Barta bounds for the 7gπ level of Be³⁺ beside an antiproton at R = 3

An electron in ℝ³ has H = −½Δ − 4/r_A + 1/r_B in atomic units, with A and B fixed 3 apart. With ξ = (r_A+r_B)/3 and η = (r_B−r_A)/3, 7gπ is ρe^(iφ)f(ξ)g(η), in cylindrical ρ and φ, where f has 2 nodes and g has 3 nodes. We enclose its energy E without any integral.

Bounds are rounded outwards (lower ones down, upper ones up). Gaps come from the printed bounds.

For E = −(2/9)p², 2r_Ar_B(H−E) acts on fg as the sum of
X = −(ξ²−1)∂² − 4ξ∂ + p²(ξ²−1) − 9ξ and Y = −(1−η²)∂² + 4η∂ + p²(1−η²) − 15η.
X's third eigenvalue α and Y's fourth β grow with p and cancel at 7gπ, so α + β ≥ 0 at some p proves E ≥ −(2/9)p². Barta's inequality, applied between the nodes, keeps them within the ranges of Xf/f and Yg/g for trial functions with the right numbers of nodes. These ratios have poles unless Xf and Yg vanish at the nodes.

From below, take p = 0.638, t = (ξ−1)/(ξ+1) in [0,1), and f = (ξ+1)^(5.054) e^(−0.638ξ)h(t). Then Xf/f has the term (1.276×7.054 − 9)ξ ≥ 0.000904, and the rest is −16.5569 − 30.5969t − [t(1−t)²h″ + (2 + 5.556t − 10.108t²)h′]/h. Put h = (t−0.7178)(t−0.8373)exp(∫v dt) with v ≈ 2.2288 − 0.9528t, which makes Xf vanish at 0.7178 and 0.8373. That makes the rest
−15.8396 − 15.7729t + 26.5254t² − 19.2366t³ + 6.0628t⁴ − 0.9078t⁵,
whose turning and end values are −15.8396 at t = 0, −19.1946 at 0.61, −19.1309 at 0.89 and −19.1688 at 1. Adding the ξ term's 0.000904, α ≥ −19.194.
Put g = (η+0.344)(η−0.336)(η−0.799)exp(∫v dη) with v = ℓ + (η+0.344)(η−0.336)(η−0.799)(−0.012), where ℓ ≈ 1.5012 − 0.1738η + 0.0347η² has the least degree that makes Yg vanish at −0.344, 0.336 and 0.799. Then Yg/g = 0.4070 − 15η − 0.4070η² − (1−η²)(2.0780 − 0.4286η + 0.1264η² − 0.0512η³ + 0.0061η⁴ − 0.0011η⁵ + 0.0001η⁶) + 4η(1.5001 − 0.1723η + 0.0442η² − 0.012η³) − (−21.0929 − 8.5465η + 0.9129η² − 0.2464η³ + 0.072η⁴), the last bracket coming from differentiating the factor (η+0.344)(η−0.336)(η−0.799). That is
19.4219 − 0.0244η − 0.0577η² + 0.0459η³ + 0.0003η⁴ − 0.0502η⁵ + 0.0059η⁶ − 0.0011η⁷ + 0.0001η⁸,
whose turning and end values are 19.4002 at η = −1, 19.3971 at −0.90, 19.4241 at −0.18 and 19.3408 at 1. So β ≥ 19.340, α + β ≥ 0.146, and E ≥ −(2/9)(0.638)² ≥ −0.09046. Here and below, coefficients are shown rounded, but each step and value uses the exact ones.

From above, take p = 0.625, and f = (ξ+1)^(5.2) e^(−0.625ξ)h(t). Then Xf/f has the term (1.25×7.2 − 9)ξ = 0, and the rest is −16.9 − 32.24t − [t(1−t)²h″ + (2 + 5.9t − 10.4t²)h′]/h. Put h = (t−0.73)(t−0.843)exp(∫v dt) with v ≈ 4.750 − 4.228t, which makes Xf vanish at 0.73 and 0.843. That makes the rest
−21.288 − 27.461t + 111.653t² − 143.596t³ + 75.915t⁴ − 17.875t⁵,
whose turning and end values are −21.288 at t = 0, −23.375 at 0.18, −19.829 at 0.71 and −22.652 at 1. So α ≤ −19.82.
Put g = (η+0.34)(η−0.34)(η−0.8)exp(∫v dη) with v = ℓ + (η+0.34)(η−0.34)(η−0.8)(−0.01), where ℓ ≈ 1.527 − 0.157η − 0.013η² has the least degree that makes Yg vanish at −0.34, 0.34 and 0.8. Then Yg/g = 0.391 − 15η − 0.391η² − (1−η²)(2.173 − 0.485η − 0.020η² − 0.029η³ + 0.003η⁴ + 0.0001η⁵ + 0.0001η⁶) + 4η(1.526 − 0.156η − 0.005η² − 0.01η³) − (−21.116 − 8.934η + 0.900η² + 0.045η³ + 0.06η⁴)
= 19.334 + 0.523η + 0.280η² − 0.520η³ − 0.123η⁴ − 0.029η⁵ + 0.003η⁶ + 0.0001η⁷ + 0.0001η⁸,
whose turning and end values are 19.520 at η = −1, 19.198 at −0.45, 19.625 at 0.68 and 19.468 at 1. So β ≤ 19.63, α + β ≤ −0.19, and E ≤ −(2/9)(0.625)² ≤ −0.0868.

At p = 0.638, α's floor −19.194 becomes −22.41 with the node 0.7178 at 0.7078, −58.01 with the node 0.7178 at 0.7278, −145.64 with the node 0.8373 at 0.8273 and −36.21 with the node 0.8373 at 0.8473. At p = 0.638, β's floor 19.340 becomes 16.63 with the node −0.344 at −0.394, 12.99 with the node −0.344 at −0.294, 9.95 with the node 0.336 at 0.286, 11.79 with the node 0.336 at 0.386, 3.75 with the node 0.799 at 0.749, 5.88 with the node 0.799 at 0.849 and 19.349 without the coefficient −0.012. A floor can rise here because the certificate's numbers were rounded. Without (ξ+1)^(5.054), Xf/f would fall like −6.448ξ and give no bound.

Tuning p, the nodes and the polynomials in the two exponents, of the listed degrees in t and η, gives these bounds on E. It starts from a fit to the finite-difference results below. The slack is how far the floors lie under α and β at the true p.
degrees | lower | upper | gap/(−E) | slack under α, β | time
2, 3 | −0.0899 | −0.0884 | 1.7% | 0.05, 0.01 | 0.2 s
2, 4 | −0.0899 | −0.0885 | 1.6% | 0.05, 0.002 | 0.1 s
3, 5 | −0.08972 | −0.08942 | 0.33% | 0.007, 0.0003 | 0.2 s
3, 6 | −0.08972 | −0.08943 | 0.32% | 0.007, 7×10⁻⁵ | 0.2 s
4, 7 | −0.089698 | −0.089662 | 0.040% | 0.002, 1×10⁻⁵ | 0.1 s
5, 9 | −0.089692 | −0.089681 | 0.012% | 0.0004, <10⁻⁶ | 0.2 s
6, 11 | −0.0896909 | −0.0896890 | 0.0021% | 0.0002, <10⁻⁶ | 0.3 s

Finite differences, uncertified, give E ≈ −0.0896904 and α = −β ≈ −19.40, with f vanishing at t ≈ 0.720 and 0.839 and g vanishing at η ≈ −0.344, 0.336 and 0.799.